Weighted clusters for the spin-1/2 Heisenberg model on a bond-depleted face-centred cubic lattice, J = (1, 1, 1)

Spins 1/2 sit on an infinite face-centred cubic lattice with 1/4 of its bonds removed. Its 3D cell has four sites (A, B1 to B3), and B1(1,−1,0) is B1 shifted by (1,−1,0) cells. Each cell's 18 bonds form three symmetry classes:
class 1, J₁ = 1: A–B1, A–B1(1,−1,0), A–B2, A–B2(0,−1,−1), A–B3, A–B3(1,0,−1) (making separate nets)
class 2, J₂ = 1: A–B1(1,0,0), A–B1(0,−1,0), A–B2(0,−1,0), A–B2(0,0,−1), A–B3(1,0,0), A–B3(0,0,−1) (making sheets)
class 3, J₃ = 1: B1–B2, B1–B2(−1,0,−1), B1–B3, B1–B3(0,1,−1), B2–B3, B2–B3(1,1,0) (making sheets)
H = Σ J Sᵢ·Sⱼ counts each bond once, with ħ = 1. Bound the ground-state energy per site, e.

Bounds are rounded outwards (lower ones down, upper ones up). Gaps and percentages come from the printed numbers.

Let c₁, c₂, c₃ be the means of ⟨S·S⟩ over each class. Then e = 1.5 c₁ + 1.5 c₂ + 1.5 c₃. Adding angular momenta shows 2c₂ + c₃ ≥ −3/4 on a triangle (B1, B2, A(0,1,0)) and 2c₁ + c₃ ≥ −3/4 on a triangle (A, B1, B2). Multiplying by 0.75 and 0.75 and summing gives e ≥ −1.1250.

Any state bounds e from above. These repeat a unit along the given cell vectors, perhaps with commuting or disjoint gates on top, so that interval arithmetic can evaluate them on the infinite lattice.
optimized unit | repeated by | e ≤
twelve unentangled spins | (1,0,0) (0,2,−1) (0,1,1) | −0.4653
twelve spins with 54 commuting gates exp(−iθSᶻSᶻ), one a bond, in local axes | (1,0,0) (0,2,−1) (0,1,1) | −0.5933
one 16-site cluster | (1,1,−1) (1,−1,1) (0,1,1) | −0.5633
one 16-site cluster joined by four 4-site gates | (1,0,1) (1,0,−1) (0,2,0) | −0.5884

For Anderson's cluster bound, spread one cell's total couplings, 6 for c₁, 6 for c₂ and 6 for c₃, over the matching terms in a cluster, to make an operator W. Averaged over its symmetry copies, ⟨W⟩ = 4e in the ground state, so e ≥ λ/4 for its lowest eigenvalue λ. The weights can be tuned, and other terms added with weights that cancel over equivalent places, since neither changes that average. These are six of 50 clusters tried with tuned weights, each the best trade-off of bound and simplicity in its size range, except V, picked as a weaker contrast:
I, B1 with five of its eight neighbours: B1, A(−1,1,0), B2(−1,0,−1), B3(0,1,−1), A(−1,0,0), A(0,1,0)
II, A with seven of its twelve neighbours: A, B1, B2, B3, B2(0,−1,0), B3(1,0,0), B1(1,0,0), B1(0,−1,0)
III, A with nine of its twelve neighbours and one further site: A, B1, B2, B3, B2(0,−1,0), B3(1,0,0), B1(1,0,0), B1(0,−1,0), B2(0,0,−1), B3(0,0,−1), A(0,0,1)
IV, A with its twelve neighbours: A, B1, B2, B3, B1(1,−1,0), B2(0,−1,−1), B3(1,0,−1), B1(1,0,0), B1(0,−1,0), B2(0,−1,0), B2(0,0,−1), B3(1,0,0), B3(0,0,−1)
V, a tetrahedron with nine of its 21 neighbours: A, B1, B2, B3, A(−1,1,0), A(−1,0,1), A(0,1,1), B1(1,0,0), B1(0,−1,0), B2(0,−1,0), B2(0,0,−1), B3(1,0,0), B3(0,0,−1)
VI, B1 with its eight neighbours and six further sites: B1, A(−1,0,0), A(0,1,0), A, A(−1,1,0), B1(1,−1,0), B1(−1,1,0), B2, B3, B2(−1,0,−1), B3(0,1,−1), B2(−1,0,0), B2(0,0,−1), B3(0,1,0), B3(0,0,−1)

The table has certified lower bounds on e, with the number of free weights in brackets. The gap is from a row's best bound to the best trial state's energy, relative to that energy's magnitude, 0.5933.
cluster | sites | bonds by class | equal weights | tuned weights | added pair terms | added four-site terms | gap | seconds
I | 6 | 3+4+3 | −1.0885 | −0.9733 (3) | none free | −0.9679 (9) | 63% | <0.1
II | 8 | 3+4+6 | −0.9666 | −0.9019 (5) | −0.9016 (8) | −0.9016 (29) | 52% | 0.2
III | 11 | 5+8+9 | −1.0491 | −0.8566 (10) | −0.8565 (19) | not run | 44% | 0.5
IV | 13 | 6+6+12 | −0.8273 | −0.7978 (1) | none free | none free | 34% | 0.4
V | 13 | 6+6+9 | −1.2413 | −0.8585 (3) | none free | −0.8585 (11) | 45% | 2
VI | 15 | 12+10+8 | −1.0795 | −0.8329 (7) | −0.8212 (11) | not run | 38% | 10
On IV, tuned weights close 13% of the gap from −0.8273, added pair terms none and added four-site terms none. The 13 sites of IV beat the 15 of VI by 0.0234.

Number the sites of IV from 1 to 13. Each row's terms share its weight evenly.
for | terms | equal weight | mean in a ground state of that W | tuned weight
c₁ | 1–2, 1–3, 1–4, 1–5, 1–6, 1–7 | 6 | −0.125 | 6
c₂ | 1–8, 1–9, 1–10, 1–11, 1–12, 1–13 | 6 | −0.125 | 6
c₃ | 2–3, 2–4, 3–4, 5–6, 5–7, 6–7 | 3 | −0.250 | 4.15
c₃ | 8–11, 8–12, 9–10, 9–13, 10–12, 11–13 | 3 | −0.353 | 1.85
Equal weights let c₃ be −0.353 on 8–11 but −0.250 on the equivalent 2–3. Tuning gives these two terms the weights 0.31 and 0.69, and both means become −0.250 in a mixture of the tuned W's lowest states. For total Sᶻ = 1/2, 3/2, 5/2, 7/2, 9/2, W's lowest levels are −3.1917, −3.1917, −3.1917, −3.0750, −2.5375, and no other sector goes below the least of them. With these rounded weights, interval Cholesky factorization proves W ≥ −3.1917, so e ≥ −0.7980. The table's −0.7978 comes from a separate certificate, with the weights tuned to seven decimals.

The best lower bound is the table's entry for IV with tuned weights, whose certificate isn't printed. So −0.7978 ≤ e ≤ −0.5933, which is 0.1280 to 0.3325 below the unentangled state's −0.4653. Diagonalizing 16 sites with periods (1,1,1) (1,1,−1) (1,−1,1) gives an uncertified −0.6645.
uncertified mean | optimum of cluster IV | best trial state | difference × coefficient in e
c₁ | −0.1197 | −0.1578 | −0.0572
c₂ | −0.1621 | −0.1765 | −0.0216
c₃ | −0.2500 | −0.0612 | 0.2832
The last column adds up to 0.2044, which differs from cluster IV's gap of 0.2045 owing to rounding.

Retuning cluster IV, without added terms, at other values of J₂ gives these bounds, beside its uncertified means:
J₂ | e ≥ | c₁ | c₂ | c₃
0.25 | −0.6489 | −0.16 | −0.09 | −0.25
0.5 | −0.6887 | −0.15 | −0.12 | −0.25
0.75 | −0.7396 | −0.13 | −0.15 | −0.25
1.25 | −0.8606 | −0.11 | −0.17 | −0.25
1.5 | −0.9264 | −0.10 | −0.18 | −0.25
2 | −1.0637 | −0.09 | −0.19 | −0.25
Used as a trial state at another J₂, the original ground state has energy e + (1.5 c₂)(J₂ − 1), which can't be below that row's bound. Since e ≤ −0.5933, J₂ = 2 gives c₂ ≥ (−1.0637 + 0.5933)/1.5 ≥ −0.314 and J₂ = 0.25 gives c₂ ≤ (−0.6489 + 0.5933)/(−1.125) ≤ 0.050.